Moment hierarchy for the spin-3/2 Heisenberg model on the J₁–J₂ pyrochlore lattice, J = (1, −0.6)

Spins 3/2 sit on the infinite J₁–J₂ pyrochlore lattice. Its 3D cell has four sites (A1 to A4), and A2(0,0,1) is A2 shifted by (0,0,1) cells. Each cell's 36 bonds form two symmetry classes:
class 1, J₁ = 1: A1–A2, A1–A2(0,0,1), A1–A3, A1–A3(1,0,0), A1–A4, A1–A4(0,1,0), A2–A3(1,0,0), A2–A3(0,0,−1), A2–A4(0,1,0), A2–A4(0,0,−1), A3–A4, A3–A4(−1,1,0) (first neighbours, making a connected net)
class 2, J₂ = −0.6: A1–A2(−1,0,0), A1–A2(0,−1,0), A1–A2(1,0,1), A1–A2(0,1,1), A1–A3(0,1,0), A1–A3(0,0,−1), A1–A3(1,−1,0), A1–A3(1,0,1), A1–A4(1,0,0), A1–A4(0,0,−1), A1–A4(−1,1,0), A1–A4(0,1,1), A2–A3, A2–A3(0,1,0), A2–A3(1,0,−1), A2–A3(1,−1,−1), A2–A4, A2–A4(1,0,0), A2–A4(0,1,−1), A2–A4(−1,1,−1), A3–A4(−1,0,0), A3–A4(0,1,0), A3–A4(−1,0,−1), A3–A4(0,1,1) (second neighbours, making a connected net)
H = Σ J Sᵢ·Sⱼ counts each bond once, with ħ = 1. Bound the ground-state energy per site, e.

Bounds and proved ranges are rounded outwards (lower ends down, upper ends up), and a tiny safety margin can shift even round values. Gaps and percentages come from the printed numbers.

Let c₁, c₂ be the means of ⟨S·S⟩ over each class. Then e = 3c₁ − 3.6 c₂. Adding angular momenta shows −c₂ ≥ −9/4 on a bond and 6c₁ ≥ −15/2 on a tetrahedron (A1, A2, A3(1,0,0), A4(0,1,0)). Multiplying by 3.6 and 0.5 and summing gives e ≥ −11.8500.

Any state bounds e from above. These repeat a unit along the given cell vectors, perhaps with commuting or disjoint gates on top, so that interval arithmetic can evaluate them on the infinite lattice.
optimized unit | repeated by | e ≤
24 unentangled spins | (1,0,2) (1,−1,−1) (0,2,0) | −4.9704
eight spins with 72 commuting gates exp(−iθSᶻSᶻ), one a bond, in local axes | (1,0,0) (1,−1,1) (0,1,1) | −5.4047
two 8-site clusters | (1,0,0) (1,−1,1) (0,2,2) | −5.1444
one 8-site cluster joined by four 2-site gates | (1,0,0) (1,−1,1) (0,1,1) | −5.2800

The matrix ⟨P†Q⟩ over any list of operators is positive semidefinite in every state. A ground state averaged over symmetries keeps its energy, so entries can be equated under translations and 48 point operations, and many vanish or coincide by spin symmetries and time reversal. Optimizing over the remaining entries, or moments, is a semidefinite program, whose dual certificate is verified in interval arithmetic. The list is centred on A1, with 1 included, and reach is the sum of an operator's sites' distances from the centre, in bonds. For example, with A1, A2, A2(−1,0,0) as sites 0 to 2, the matrix's real part, summed over components, includes
P \ Q | S₀ | S₁ | S₂ | iS₀×S₁ | iS₀×S₂
S₀ | 15/4 | c₁ | c₂ | −c₁ | −c₂
S₁ | c₁ | 15/4 | ⟨S₁·S₂⟩ | c₁ | 0
S₂ | c₂ | ⟨S₁·S₂⟩ | 15/4 | 0 | c₂
iS₀×S₁ | −c₁ | c₁ | 0 | 225/16 − c₁ − ⟨(S₀·S₁)²⟩ | (15/4)⟨S₁·S₂⟩ − Re⟨(S₀·S₁)(S₀·S₂)⟩
iS₀×S₂ | −c₂ | 0 | c₂ | (15/4)⟨S₁·S₂⟩ − Re⟨(S₀·S₁)(S₀·S₂)⟩ | 225/16 − c₂ − ⟨(S₀·S₂)²⟩

rung | operators added (how many) | moments | e ≥ | relative gap to −5.4047 | uncertified c₁, c₂ | seconds
1 | Sᵢ to reach 1 (19) | 10 | −8.9613 | 66% | −1.25, 1.45 | <0.1
2 | Sᵢ to reach 2 (103) | 56 | −8.9365 | 65% | −1.24, 1.45 | <0.1
3 | Sᵢ·Sⱼ on bonds to reach 3 (276) | 772 | −8.9365 | 65% | −1.24, 1.45 | 1
4 | Sᵢ×Sⱼ on bonds to reach 2 (66) | 948 | −6.2697 | 16% | −0.97, 0.93 | 3
5 | rank-2 SᵢSⱼ on bonds to reach 2 (66) | 948 | −6.2695 | 16% | −0.97, 0.93 | 2
6 | Sᵢ×Sⱼ on bonds to reach 3 (276); rank-2 SᵢSⱼ on bonds to reach 3 (276) | 2117 | −6.1898 | 15% | −0.96, 0.92 | 16
Rank 2 is the symmetric traceless part of the tensor product.

Starting from rung 5's −6.2695, each group of operators is either dropped or extended by one shell, and the extensions' gains were used to choose rung 6:
operators | e ≥ if dropped | next reach (how many) | moments | e ≥ if extended
Sᵢ | −8.5448 | not run | – | –
Sᵢ·Sⱼ on bonds | −8.1341 | not run | – | –
Sᵢ×Sⱼ on bonds | −8.9365 | 3 (276) | 2117 | −6.1899
rank-2 SᵢSⱼ on bonds | −6.2697 | 3 (276) | 2117 | −6.2695
Dropping Sᵢ×Sⱼ on bonds costs most, 2.667 or 308% of that rung's gap. Of the extensions that were run, that of Sᵢ×Sⱼ on bonds gains most, 0.0796 or 9.2% of that rung's gap.

Rung 6 raises the −11.8500 worked out above to −6.1898, with a separate certificate that isn't printed. So −6.1898 ≤ e ≤ −5.4047, which is 0.4343 to 1.2194 below the unentangled state's −4.9704. Minimizing and maximizing a mean under rung 5 and e ≤ −5.4047 bounds it too.
symmetry-averaged mean | rung 6, uncertified | best trial state | proved range
c₁ | −0.963 | −0.899 | −1.075 to −0.371
c₂ | 0.917 | 0.752 | 0.605 to 1.192
S·S on A1–A1(1,0,0) (2 steps) | −1.090 | not run | −1.780 to −0.143
S·S on A1–A1(1,−1,0) (2 steps) | −0.436 | not run | −1.307 to 0.642

At other values of J₂, rung 5 and a state with commuting gates, its repeating unit and angles chosen afresh for each row, give these bounds, beside the rung's uncertified means:
J₂ | e ≥ | e ≤ | relative gap | c₁ | c₂ | S·S on A1–A1(1,0,0)
−1.2 | −9.6962 | −9.4499 | 2.6% | −0.27 | 1.24 | −0.47
−1 | −8.5324 | −6.8248 | 25% | −0.94 | 0.95 | −1.15
−0.8 | −7.3955 | −6.3140 | 17% | −0.96 | 0.94 | −1.12
−0.4 | −5.1624 | −4.5108 | 14% | −0.99 | 0.91 | −1.04
−0.2 | −4.0973 | −3.6373 | 13% | −1.02 | 0.85 | −0.89
0.2 | −3.9236 | −3.5446 | 11% | −1.00 | −0.78 | 2.67